O(3) quantum rotors on the plaquette square lattice

Each site of the infinite plaquette square lattice (disjoint 2×2 plaquettes, joined by link bonds) has a unit vector n with 3 components, whose squared angular momentum L² has levels l(l + 1). A site has 2 plaquette bonds and 2 link bonds.
H = ½ Σ L_i² − 3 Σ_plaquette n_i·n_j − ¾ Σ_link n_i·n_j.
Bound the ground-state energy per site, e.

Bounds are rounded outwards (lower ones down, upper ones up). Gaps come from the printed bounds.

Write the coupling as −(15/4)n·γn, where the matrix γ has 0.4 on plaquette bonds and 0.1 on link bonds. Then −1 ≤ γ ≤ 1, and dropping L² gives e ≥ −15/4. Next give each bond the share |γ_ij| of its ends' kinetic energy. Its ground state is rotation invariant, and there it is |γ_ij| times the pendulum L² − (15/2) cos θ, with cos θ = n_i·n_j, which is tridiagonal on the zonal harmonics C_l, since cos θ C_l = ((l + 1)C_(l+1) + l C_(l−1))/(2l + 1). Its off-diagonal entries are negative, so putting any positive numbers in place of the C_l bounds it by the least ratio of a row's value to its C_l. Successive ratios C_l/C_(l−1) = 0.553, 0.326, 0.209, 0.167, 1, 1, … give at least −4.153. The shares add up to ½ per site, so e ≥ −2.077.

Completing a square gives L_i² ≥ div F_i − F_i² for any tangent field F_i. For a matrix B = b(γ), let F_i be the part of (Bn)_i tangent to the sphere, and s = n_i·(Bn)_i. Then L_i² ≥ 2(B_ii − s) + s² − (Bn)_i², and s² − 2s ≥ −1. What is left of H is a quadratic form in unit vectors, which its extreme eigenvalue bounds, so
e ≥ tr b − 1/2 − ½ max(b² + (15/2)γ),
with the trace taken per site and the maximum over −1 ≤ γ ≤ 1. Closed walks, with steps u = 0.4 and v = 0.1, give tr γ² = 2u² + 2v² = 0.34, tr γ⁴ = 8u⁴ + 20u²v² + 8v⁴ = 0.2376 and tr γ⁶ = 32u⁶ + 168u⁴v² + 168u²v⁴ + 32v⁶ = 0.1768, while tr γ = tr γ³ = tr γ⁵ = 0.
b = 2.23 − 1.68γ has tr b = 2.23 and b² + (15/2)γ = 4.9729 + 0.0072γ + 2.8224γ² ≤ 7.803, so e ≥ −2.172.
b = 2.7 − 1.67γ − 0.7γ² has tr b = 2.462 and b² + (15/2)γ = 7.29 − 1.518γ − 0.9911γ² + 2.338γ³ + 0.49γ⁴ ≤ 7.609, so e ≥ −1.843.
b = 2.75 − 1.36γ − 0.68γ² − 0.45γ³ has tr b = 2.5188 and b² + (15/2)γ = 7.5625 + 0.02γ − 1.8904γ² − 0.6254γ³ + 1.6864γ⁴ + 0.612γ⁵ + 0.2025γ⁶ ≤ 7.568, so e ≥ −1.766.
The spherical model's b = √(7.5 − (15/2)γ) has tr b ≥ 2.5714 by Gauss quadrature, so e ≥ −1.679, which is the spin-wave energy less 1/2, but for rounding and the error of that quadrature.

From above, independent rotors with |ψ|² = exp(κ cos θ) have ⟨cos θ⟩ = m(κ) = coth κ − 1/κ and energy ¼κm − (15/4)m². At κ = 4.9, m = 0.79603 and e ≤ −1.401. The bound from a Jastrow state, |ψ|² = exp(−0.51 × potential energy), is only −0.702.

The table collects the lower bounds, by the degree of b. Gaps to −1.401 are relative to the best trial state's |e|, 1.401.
method | e ≥ | gap | seconds
single bonds | −2.077 | 48% | –
degree 1 | −2.172 | 55% | 0.009
degree 2 | −1.843 | 32% | 0.009
degree 3 | −1.766 | 26% | 0.01
degree 5 | −1.722 | 23% | 0.02
degree 8 | −1.689 | 21% | 0.08
square root | −1.679 | 20% | 0.1
So −1.679 ≤ e ≤ −1.401. Second-order perturbation theory gives −(9 + 9/16)/6 ≈ −1.594, which isn't excluded. Spin waves give −15/4 + 2.572 ≈ −1.18, above a trial state.

With the coupling scaled, and the better lower bound's gap relative to the size of the upper bound:
factor | e ≥ (bonds) | e ≥ (square root) | e ≤ | state | gap
1/8 | −0.0699 | −0.0380 | −0.0236 | Jastrow | 61%
1/4 | −0.250 | −0.152 | −0.084 | Jastrow | 81%
1/2 | −0.775 | −0.557 | −0.342 | product | 63%
2 | −5.03 | −4.37 | −4.01 | product | 9.0%
4 | −11.39 | −10.36 | −9.90 | product | 4.6%
16 | −52.55 | −50.22 | −49.42 | product | 1.6%